The anatomy of a DQG certificate for uracil (C₄H₄N₂O₂) with C3–H2 at 2.2 Å, (10e, 10o)

The model geometry is planar Cs, with these bond lengths in Å: C1–O1 1.21; C1–C2 1.45; C1–N2 1.40; C2–C3 1.34; C3–N1 1.36; C4–N1 1.38; C4–O2 1.20; C4–N2 1.37; C2–H1 1.08; C3–H2 1.08; N1–H3 1.01; N2–H4 1.01. Angles: N2–C1–C2 113°, O1–C1–C2 126°, C3–C2–C1 120°, C4–N2–C1 128°, O2–C4–N2 124°, H1–C2–C1 118°, H4–N2–C1 116°, H2–C3–C2 122°, H3–N1–C3 121°. From there C3–H2 is set to 2.2 Å, the pieces moving rigidly. H is the Coulomb Hamiltonian of 10 electrons in the 10 natural orbitals of a ¹A′ CASSCF/6-31G solution, with 24 inner orbitals (22 a′, 2 a″) kept full. This finite model is defined by its integrals in double precision, and its lower bounds say nothing about the continuum.

Orbitals (Cs labels; main atomic weights):
1 (a′): σ(C1–C2); C2 2p 39%, C1 2p 32%
2 (a″): π(C4–O2); O2 2p 61%, C4 2p 23%
3 (a″): π(C1–O1, C1–C2); O1 2p 37%, C1 2p 26%, C2 2p 16%
4 (a″): π(C2–C3); C2 2p 37%, C3 2p 30%, O1 2p 27%
5 (a′): σ(C3–H2); H2 1s 49%, C3 2p 38%
6 (a′): σ*(C3–H2); H2 1s 51%, C3 2p 34%
7 (a″): π*(C–O, C–C, C–N); C3 2p 42%, C2 2p 19%, C1 2p 15%
8 (a″): π*(C–O, C–C); C1 2p 31%, C2 2p 19%, C4 2p 17%
9 (a″): π*(C–N, C–O); C4 2p 36%, O2 2p 15%, C1 2p 11%
10 (a′): σ*(C1–C2); C2 2p 30%, C1 2s 23%, C1 2p 23%

The determinant Φ with occupations |2222200000⟩ lies at −412.0628 hartree. E is H's lowest singlet eigenvalue, in millihartree (mEh) from there, and −E will be called the correlation energy. Which spin and symmetry blocks of the D, Q and G conditions carry the lower bound, and which squares hold its slack?

Energy bounds are rounded outwards (lower ones down, upper ones up). The gaps and percentages that follow come from the printed numbers, except the channels' shares in Φ and Ψ, which are rounded to add up to 100%.

⟨H⟩ is linear in the one- and two-electron density matrices (the moments), so its minimum under conditions that every state obeys is a lower bound, here certified in interval arithmetic. The minimizing moments are called the optimum. With annihilators a, occupations n = a†a and their total N, ⟨B†B⟩ ≥ 0 for any linear combination B of monomials aa (D), a†a† (Q) or a†a (G). The moments are spin-invariant, and obey the sum rules ⟨X(N − 10)⟩ = ⟨XS_z⟩ = 0 for X = 1 or a†a. So the 10 electrons form 15 singlet and 30 triplet pairs, as do the 10 holes. The singlet operators are P(p,q) = (a_p↑a_q↓ + a_q↑a_p↓)/√2, P(p,p) = a_p↑a_p↓ and C(p,q) = (a†_p↑a_q↑ + a†_p↓a_q↓)/√2, and the triplets are represented by R(p,q) = a_p↑a_q↑ and M(p,q) = a†_p↑a_q↓. Each condition thus splits into a singlet and a triplet channel, which are matrices with a row for each operator.

Full CI (9,772 ¹A′ functions) gives a state Ψ with the leading weights |2222200000⟩ 0.745, |2222020000⟩ 0.139, |2220202000⟩ 0.020, |2211201100⟩ 0.013, |2221111000⟩ 0.0084, |2022200110⟩ 0.0057 and occupations 1.982, 1.952, 1.938, 1.898, 1.676, 0.324, 0.104, 0.065, 0.043, 0.017. Ψ proves E ≤ −193.30 and is numerically exact, so a lower bound's gap to that is its own slack. DQG gives E ≥ −211.52 in 2.9 s, a gap of 18.22 mEh, or 9.4% of the correlation energy.

The multipliers found write H − L = Σ w B†B, with L the bound and w ≥ 0 in mEh, up to the sum rules and the spin average. So in Φ the squares add up to −L = 211.52 mEh. These are the largest, with the leading terms of each normalized B (all such details are uncertified).
block | terms of B that annihilate Φ | its other terms | w | ⟨B†B⟩ in Φ | product
G singlet A′ | 0.69 C(5,6) − 0.25 C(6,6) + 0.23 C(4,7) + … | 0.32 C(6,5) − 0.26 C(5,5) + 0.16 C(4,4) + 0.09 C(7,4) + 0.06 C(2,2) + … | 419 | 0.12 | 50.3
G singlet A′ | 0.45 C(1,10) + 0.37 C(6,6) − 0.26 C(10,10) + … | 0.36 C(5,5) − 0.23 C(1,1) − 0.14 C(2,2) + 0.07 C(8,4) + 0.07 C(7,4) + … | 813 | 0.021 | 17.1
G singlet A′ | 0.58 C(1,10) + 0.23 C(9,9) − 0.22 C(6,6) + … | 0.29 C(2,2) − 0.22 C(5,5) − 0.14 C(4,4) + 0.09 C(3,3) + 0.06 C(10,1) + … | 1181 | 0.011 | 13.0
G singlet A′ | 0.42 C(1,10) + 0.29 C(4,7) + 0.28 C(7,8) + … | −0.23 C(3,3) + 0.23 C(1,1) − 0.09 C(4,4) + 0.08 C(5,5) + 0.07 C(8,3) + … | 751 | 0.017 | 12.8
That is 44% of the sum.

In Ψ they add up to the gap, and the bound would be exact if every B annihilated Ψ. These are the largest there.
block | terms of B that annihilate Φ | its other terms | w | ⟨B†B⟩ in Ψ | product
G singlet A′ | 0.45 C(1,10) + 0.37 C(6,6) − 0.26 C(10,10) + … | 0.36 C(5,5) − 0.23 C(1,1) − 0.14 C(2,2) + 0.07 C(8,4) + 0.07 C(7,4) + … | 813 | 0.0014 | 1.14
G singlet A′ | 0.58 C(1,10) + 0.23 C(9,9) − 0.22 C(6,6) + … | 0.29 C(2,2) − 0.22 C(5,5) − 0.14 C(4,4) + 0.09 C(3,3) + 0.06 C(10,1) + … | 1181 | 0.00090 | 1.06
G singlet A′ | 0.34 C(10,10) + 0.34 C(1,10) − 0.33 C(8,9) + … | −0.34 C(2,2) + 0.34 C(1,1) − 0.16 C(5,5) + 0.11 C(3,3) + … | 1369 | 0.00065 | 0.890
G singlet A″ | 0.53 C(1,3) + 0.32 C(1,4) + 0.29 C(10,8) + … | −0.01 C(6,4) + 0.01 C(10,3) + 0.01 C(7,1) + … | 150 | 0.0055 | 0.825
That is 21% of the sum.

Each channel's share of those two sums, over all its squares before rounding, and the bound without it:
channel | rows | in Φ | in Ψ | E ≥ without it | factor on the gap
D singlet | 55 | 12% | 10% | −215.7 | ×1.23
D triplet | 45 | < 1% | 6% | −212.69 | ×1.06
Q singlet | 55 | 11% | 6% | −214.8 | ×1.18
Q triplet | 45 | < 1% | 2% | −211.63 | ×1.01
G singlet | 100 | 54% | 55% | −1459 | ×69.5
G triplet | 100 | 23% | 21% | −221.9 | ×1.57

Without the G singlet, the optimum violates G, for example on orbitals 3 [π(C1–O1, C1–C2)], 4 [π(C2–C3)] and 6 [σ*(C3–H2)]. Take B₁ = a†₄↑a₆↑ and B₂ = a†₃↑a₆↑.
rounded mean of | Ψ | optimum
B₁†B₁ = (1−n₄↑)n₆↑ = n₆↑ − n₄↑n₆↑ | 0.011 | 0.247
B₂†B₂ = (1−n₃↑)n₆↑ = n₆↑ − n₃↑n₆↑ | 0.005 | −0.007
B₁†B₂ = −n₆↑a†₃↑a₄↑ | 0.001 | 0.224
The last column's −0.007 for B₂ is already impossible, and the cross term makes it worse. For B = B₁ − B₂, ⟨B†B⟩ = 0.247 − 0.007 − 2×0.224 = −0.208, against 0.014 in Ψ.

Without the G triplet, the optimum violates G, for example on orbitals 1 [σ(C1–C2)] and 10 [σ*(C1–C2)]. Take B₁ = a†₁↑a₁↓ and B₂ = a†₁₀↑a₁₀↓.
rounded mean of | Ψ | optimum
B₁†B₁ = (1−n₁↑)n₁↓ = n₁↓ − n₁↑n₁↓ | 0.003 | −0.001
B₂†B₂ = (1−n₁₀↑)n₁₀↓ = n₁₀↓ − n₁₀↑n₁₀↓ | 0.003 | −0.001
B₁†B₂ = a†₁↓a₁↑a†₁₀↑a₁₀↓ = a†₁↓a†₁₀↑a₁₀↓a₁↑ | −0.001 | −0.006
The last column's −0.001 for B₁ is already impossible, and the cross term makes it worse. For B = B₁ + B₂, ⟨B†B⟩ = −0.001 − 0.001 − 2×0.006 = −0.014, against 0.004 in Ψ.

Without the D singlet, the optimum violates D, for example on orbitals 5 [σ(C3–H2)], 6 [σ*(C3–H2)] and 9 [π*(C–N, C–O)]. Take B₁ = a₅↓a₅↑, B₂ = a₆↓a₆↑ and B₃ = a₉↓a₉↑.
rounded mean of | Ψ | optimum
B₁†B₁ = n₅↑n₅↓ | 0.832 | 0.835
B₂†B₂ = n₆↑n₆↓ | 0.156 | 0.155
B₃†B₃ = n₉↑n₉↓ | 0.010 | 0.011
B₁†B₂ = a†₅↑a†₅↓a₆↓a₆↑ | −0.359 | −0.361
B₁†B₃ = a†₅↑a†₅↓a₉↓a₉↑ | −0.001 | 0.004
B₂†B₃ = a†₆↑a†₆↓a₉↓a₉↑ | 0.000 | −0.025
For B = B₁ + 2B₂ + 2B₃, the last column gives ⟨B†B⟩ = 0.835 + 4×0.155 + 4×0.011 − 4×0.361 + 4×0.004 − 8×0.025 = −0.129, against 0.056 in Ψ.

Without the Q singlet, the optimum violates Q, for example on orbitals 1 [σ(C1–C2)], 5 [σ(C3–H2)] and 6 [σ*(C3–H2)]. Take B₁ = a†₁↑a†₁↓ and B₂ = a†₅↑a†₆↓.
rounded mean of | Ψ | optimum
B₁†B₁ = (1−n₁↑)(1−n₁↓) = 1 − n₁↑ − n₁↓ + n₁↑n₁↓ | 0.006 | 0.009
B₂†B₂ = (1−n₅↑)(1−n₆↓) = 1 − n₅↑ − n₆↓ + n₅↑n₆↓ | 0.003 | 0.000
B₁†B₂ = a₁↓a₁↑a†₅↑a†₆↓ = a†₅↑a†₆↓a₁↓a₁↑ | 0.000 | −0.010
In the last column B₂ has a mean square of about zero, which by Cauchy–Schwarz leaves no room for such a cross term. For B = B₁ + B₂, ⟨B†B⟩ = 0.009 + 0.000 − 2×0.010 = −0.011, against 0.009 in Ψ.

Without the D triplet, the optimum violates D, for example on orbitals 1 [σ(C1–C2)] and 10 [σ*(C1–C2)]. For B = a₁₀↑a₁↑, B†B = n₁↑n₁₀↑ has the mean 0.0008 in Ψ, but −0.0013 in that optimum.

Dropping a single symmetry block of G gives these lower bounds, and factors on the gap.
symmetry | rows | singlet | triplet
A′ | 52 | −1404 (×66.4) | −221.8 (×1.56)
A″ | 48 | −215.7 (×1.23) | −211.58 (×1.00)